Two-electron density-matrix bounds for PS, (11e, 8o)

The bond length is set to 1.91 Å. H is the Coulomb Hamiltonian of 11 electrons in the 8 natural orbitals of a ²B₂ CASSCF/cc-pVDZ solution, with 10 inner orbitals (6 a₁, 2 b₁, 2 b₂) kept full. This finite model is defined by its integrals in double precision, and its lower bounds say nothing about the continuum.

Orbitals (C2v labels; main atomic weights):
1 (a₁): mainly s (σ); S 3s 80%, P 3s 14%
2 (a₁): σ on P; P 3s 72%, S 3s 9%
3 (b₂): π; S 3p 72%, P 3p 27%
4 (a₁): σ; S 3p 56%, P 3p 40%
5 (b₁): π; S 3p 64%, P 3p 35%
6 (b₂): π*; P 3p 72%, S 3p 27%
7 (b₁): π*; P 3p 63%, S 3p 35%
8 (a₁): σ*; P 3p 44%, S 3p 33%

The determinant Φ with occupations |22222100⟩ and unpaired spins up lies at −738.2500 hartree. E is H's lowest doublet eigenvalue, in millihartree (mEh) from there, and −E will be called the correlation energy. How closely does each positivity condition bound E, and what does it forbid?

Energy bounds are rounded outwards (lower ones down, upper ones up). The gaps and percentages that follow come from the printed numbers, and are rounded down where marked ≥.

⟨H⟩ is linear in the one- and two-electron density matrices (the moments), so its minimum under conditions that every state obeys is a lower bound, here certified in interval arithmetic. The minimizing moments are called the optimum. With annihilators a, occupations n = a†a and their total N, ⟨B†B⟩ ≥ 0 for any linear combination B of monomials aa (D), a†a† (Q) or a†a (G). For aaa (T1) or a†aa (T2), the three-electron terms cancel in ⟨B†B + BB†⟩ ≥ 0. With S_z = S = 1/2, the sum rules are ⟨X(N↑ − 6)⟩ = ⟨X(N↓ − 5)⟩ = ⟨XS₊⟩ = 0 for X = 1 or a†a. They fix 15 ↑↑, 30 ↑↓ and 10 ↓↓ electron pairs, and 1, 6 and 3 hole pairs. The 876 distinct moments fill blocks of these sizes.
operators | A₁ | A₂ | B₁ | B₂
D, Q, ΔS_z = 0 | 24 | 8 | 16 | 16
D, Q, ΔS_z = ±1 | 8 | 4 | 8 | 8
G, ΔS_z = 0 | 48 | 16 | 32 | 32
G, ΔS_z = ±1 | 24 | 8 | 16 | 16
T1, ΔS_z = ±1/2 | 64 | 48 | 56 | 56
T1, ΔS_z = ±3/2 | 12 | 16 | 14 | 14
T2, ΔS_z = ±1/2 | 224 | 144 | 184 | 184
T2, ΔS_z = ±3/2 | 64 | 48 | 56 | 56

H couples Φ by V = 103 mEh to a function with occupations |22220120⟩ that lies Δ = 458 above it, so those two alone reach about Δ/2 − √(V² + Δ²/4) = −22. Full CI (252 ²B₂ functions) gives a state Ψ with the leading weights |22222100⟩ 0.926, |22220120⟩ 0.025, |22121210⟩ 0.015, |22211111⟩ 0.011, |22112201⟩ 0.0057, |22202102⟩ 0.0038 and occupations 1.997, 1.990, 1.975, 1.972, 1.916, 1.024, 0.093, 0.033. Ψ proves E ≤ −68.132 and is numerically exact, so a lower bound's gap to that is its own slack. Among cheaper upper bounds, CISD (57 functions) gives −63.3, CISDT (152 functions) gives −65.6 and CISDTQ (234 functions) gives −67.974, with excitations counted by orbital occupations.

In the ladder, Pauli caps each spin orbital at one electron. An eigenvalue is the least value of a condition's mean square over B with coefficients of norm 1, and the last column has those below −10⁻⁵ of the next two conditions, at each optimum.
conditions | E ≥ | gap | gap over −E | seconds | eigenvalues
D | −7926 | 7857.868 | 11533% | 0.8 | Q −4.2, G −24
D+Pauli | −5218 | 5149.868 | 7559% | 0.7 | Q −1.0, G −7.3
DQ | −309 | 240.868 | 354% | 0.9 | G −0.91, T1 −0.28
DG | −108.2 | 40.068 | 59% | 1.2 | Q −0.12, T1 −0.098
DQG | −73.87 | 5.738 | 8.4% | 1.4 | T1 −0.0046, T2 −0.0073
DQG+T1 | −72.67 | 4.538 | 6.7% | 2.7 | T2 −0.0048
DQG+T2 | −68.448 | 0.316 | 0.46% | 15 | –
DQG+T1+T2 | −68.448 | 0.316 | 0.46% | 16 | –

D alone lets orbital 2 [σ on P] hold 5.20 electrons, and Pauli closes 34% of the D gap.

The D+Pauli optimum violates Q, for example on orbitals 1 [mainly s (σ)], 2 [σ on P], 5 [π] and 7 [π*]. Take B₁ = a†₅↑a†₇↑ and B₂ = a†₁↑a†₂↑.
rounded mean of | Ψ | D+Pauli
B₁†B₁ = (1−n₅↑)(1−n₇↑) = 1 − n₅↑ − n₇↑ + n₅↑n₇↑ | 0.001 | 2.507
B₂†B₂ = (1−n₁↑)(1−n₂↑) = 1 − n₁↑ − n₂↑ + n₁↑n₂↑ | 0.000 | 1.566
B₁†B₂ = a₇↑a₅↑a†₁↑a†₂↑ = a†₁↑a†₂↑a₇↑a₅↑ | 0.000 | 2.903
In the last column the cross term's size exceeds the Cauchy–Schwarz limit √(2.507×1.566) = 1.981. For B = B₁ − B₂, ⟨B†B⟩ = 2.507 + 1.566 − 2×2.903 = −1.733, against 0.001 in Ψ. In all, Q closes 95% of the D+Pauli gap. Imposing this 2×2 block alone gives E ≥ −5193, or 0.5% of the gain from Q. All of Q on these 4 orbitals gives E ≥ −4702, or 11% of that gain.

The DQ optimum violates G, for example on orbitals 4 [σ], 5 [π], 7 [π*] and 8 [σ*]. Take B₁ = a†₇↓a₅↓, B₂ = a†₈↑a₄↑ and B₃ = a†₄↓a₈↓.
rounded mean of | Ψ | DQ
B₁†B₁ = n₅↓(1−n₇↓) = n₅↓ − n₅↓n₇↓ | 0.954 | 0.855
B₂†B₂ = n₄↑(1−n₈↑) = n₄↑ − n₄↑n₈↑ | 0.982 | 0.851
B₃†B₃ = (1−n₄↓)n₈↓ = n₈↓ − n₄↓n₈↓ | 0.013 | 0.131
B₁†B₂ = a†₅↓a₇↓a†₈↑a₄↑ = −a†₅↓a†₈↑a₇↓a₄↑ | −0.014 | 0.000
B₁†B₃ = a†₅↓a₇↓a†₄↓a₈↓ = −a†₄↓a†₅↓a₈↓a₇↓ | 0.048 | 0.333
B₂†B₃ = a†₄↑a₈↑a†₄↓a₈↓ = a†₄↑a†₄↓a₈↓a₈↑ | −0.065 | −0.347
For B = B₁ − B₂ − 2B₃, the last column gives ⟨B†B⟩ = 0.855 + 0.851 + 4×0.131 − 2×0.000 − 4×0.333 − 4×0.347 = −0.490, against 1.564 in Ψ. In all, G closes 98% of the DQ gap. Imposing this 3×3 block alone gives E ≥ −301, or 3.4% of the gain from G. All of G on these 4 orbitals gives E ≥ −235.3, or 31% of that gain.

The DG optimum violates Q, for example on orbitals 5 [π] and 7 [π*]. For B = a†₅↓a†₇↑, B†B = (1−n₅↓)(1−n₇↑) = 1 − n₅↓ − n₇↑ + n₅↓n₇↑ has the mean 0.011 in Ψ, but −0.044 in that optimum. In all, Q closes 86% of the DG gap. Imposing this inequality alone gives E ≥ −107.1, or 3.2% of the gain from Q. All of Q on these 2 orbitals gives E ≥ −104.7, or 10% of that gain.

The DQG optimum violates T1, for example on orbitals 2 [σ on P], 5 [π] and 7 [π*]. Take B₁ = a₅↓a₂↓a₂↑ and B₂ = a₇↓a₇↑a₅↓ (braces are anticommutators).
rounded mean of | Ψ | DQG
{B₁†, B₁} = n₂↑n₂↓n₅↓ + (1−n₂↑)(1−n₂↓)(1−n₅↓) = 1 − n₂↑ − n₂↓ − n₅↓ + n₂↑n₂↓ + n₂↑n₅↓ + n₂↓n₅↓ | 0.9542 | 0.9526
{B₂†, B₂} = n₅↓n₇↑n₇↓ + (1−n₅↓)(1−n₇↑)(1−n₇↓) | 0.0049 | 0.0020
{B₁†, B₂} = [n₅↓ + (1−n₅↓)]a†₂↑a†₂↓a₇↓a₇↑ = a†₂↑a†₂↓a₇↓a₇↑ | −0.0552 | −0.0626
In the last column the cross term's size exceeds the Cauchy–Schwarz limit √(0.9526×0.0020) = 0.0436. For B = B₁ + 11B₂, ⟨B†B + BB†⟩ = 0.9526 + 121×0.0020 − 22×0.0626 = −0.1826, against 0.3327 in Ψ. In all, T1 closes 21% of the DQG gap. Imposing this 2×2 block alone gives E ≥ −73.84, or 2.5% of the gain from T1. All of T1 on these 3 orbitals gives E ≥ −73.83, or 3.3% of that gain.

The DQG optimum violates T2, for example on orbitals 4 [σ], 7 [π*] and 8 [σ*]. For B = a†₇↓a₈↑a₄↑, {B†, B} = n₄↑(1−n₇↓)n₈↑ + (1−n₄↑)n₇↓(1−n₈↑) = n₇↓ − n₄↑n₇↓ + n₄↑n₈↑ − n₇↓n₈↑ has the mean 0.0029 in Ψ, but −0.0013 in that optimum. In all, T2 closes 94% of the DQG gap. Imposing this inequality alone gains next to nothing. All of T2 on these 3 orbitals gives E ≥ −73.82, or 0.9% of the gain from T2.

The DQG+T1 optimum violates T2, for example on orbitals 2 [σ on P], 3 [π], 4 [σ], 6 [π*] and 8 [σ*]. Take B₁ = a†₂↑a₈↓a₃↓, B₂ = a†₂↑a₆↓a₄↓ and B₃ = a†₂↑a₃↓a₂↓.
rounded mean of | Ψ | DQG+T1
{B₁†, B₁} = (1−n₂↑)n₃↓n₈↓ + n₂↑(1−n₃↓)(1−n₈↓) = n₂↑ − n₂↑n₃↓ − n₂↑n₈↓ + n₃↓n₈↓ | 0.0204 | 0.0234
{B₂†, B₂} = (1−n₂↑)n₄↓n₆↓ + n₂↑(1−n₄↓)(1−n₆↓) | 0.0104 | 0.0145
{B₃†, B₃} = (1−n₂↑)n₂↓n₃↓ + n₂↑(1−n₂↓)(1−n₃↓) | 0.0004 | 0.0000
{B₁†, B₂} = [(1−n₂↑) + n₂↑]a†₃↓a†₈↓a₆↓a₄↓ = a†₃↓a†₈↓a₆↓a₄↓ | 0.0132 | 0.0153
{B₁†, B₃} = −[(1−n₂↑)n₃↓ − n₂↑(1−n₃↓)]a†₈↓a₂↓ = (n₂↑ − n₃↓)a†₈↓a₂↓ | 0.0000 | 0.0016
{B₂†, B₃} = [(1−n₂↑) + n₂↑]a†₄↓a†₆↓a₃↓a₂↓ = a†₄↓a†₆↓a₃↓a₂↓ | −0.0005 | −0.0014
For B = B₁ − B₂ − 2B₃, the last column gives ⟨B†B + BB†⟩ = 0.0234 + 0.0145 + 4×0.0000 − 2×0.0153 − 4×0.0016 − 4×0.0014 = −0.0047, against 0.0040 in Ψ. In all, T2 closes 93% of the DQG+T1 gap. Imposing this 3×3 block alone gives E ≥ −72.65, or 0.5% of the gain from T2. All of T2 on these 5 orbitals gives E ≥ −72.16, or 12% of that gain.

The optima's moments, here and above, are uncertified. In this selection, n with no arrow counts both spins, and S is an orbital's spin.
rounded mean of | Ψ | DQG+T1+T2 | DQG+T1 | DQG | DQ
n₁ | 1.997 | 1.997 | 1.996 | 1.996 | 1.994
n₂ | 1.990 | 1.990 | 1.988 | 1.987 | 1.966
n₃ | 1.975 | 1.975 | 1.970 | 1.970 | 1.837
n₄ | 1.972 | 1.971 | 1.967 | 1.967 | 1.731
n₅ | 1.916 | 1.915 | 1.907 | 1.906 | 1.722
n₆ | 1.024 | 1.024 | 1.023 | 1.026 | 1.143
n₇ | 0.093 | 0.094 | 0.112 | 0.112 | 0.320
n₈ | 0.033 | 0.034 | 0.036 | 0.037 | 0.287
a†₇↑a†₇↓a₅↓a₅↑ | −0.154 | −0.155 | −0.164 | −0.167 | −0.349
a†₈↑a†₈↓a₄↓a₄↑ | −0.065 | −0.067 | −0.074 | −0.077 | −0.347
a†₇↑a†₇↓a₂↓a₂↑ | −0.055 | −0.056 | −0.060 | −0.063 | −0.078
S₅·S₇ | −0.018 | −0.017 | −0.017 | −0.016 | −0.007
S₄·S₈ | −0.013 | −0.013 | −0.013 | −0.013 | −0.001

So −68.448 ≤ E ≤ −68.132. CISD provably holds at least 63.3/73.87 ≥ 85.6% of the correlation energy by DQG, and 63.3/68.448 ≥ 92.4% by DQG+T1+T2.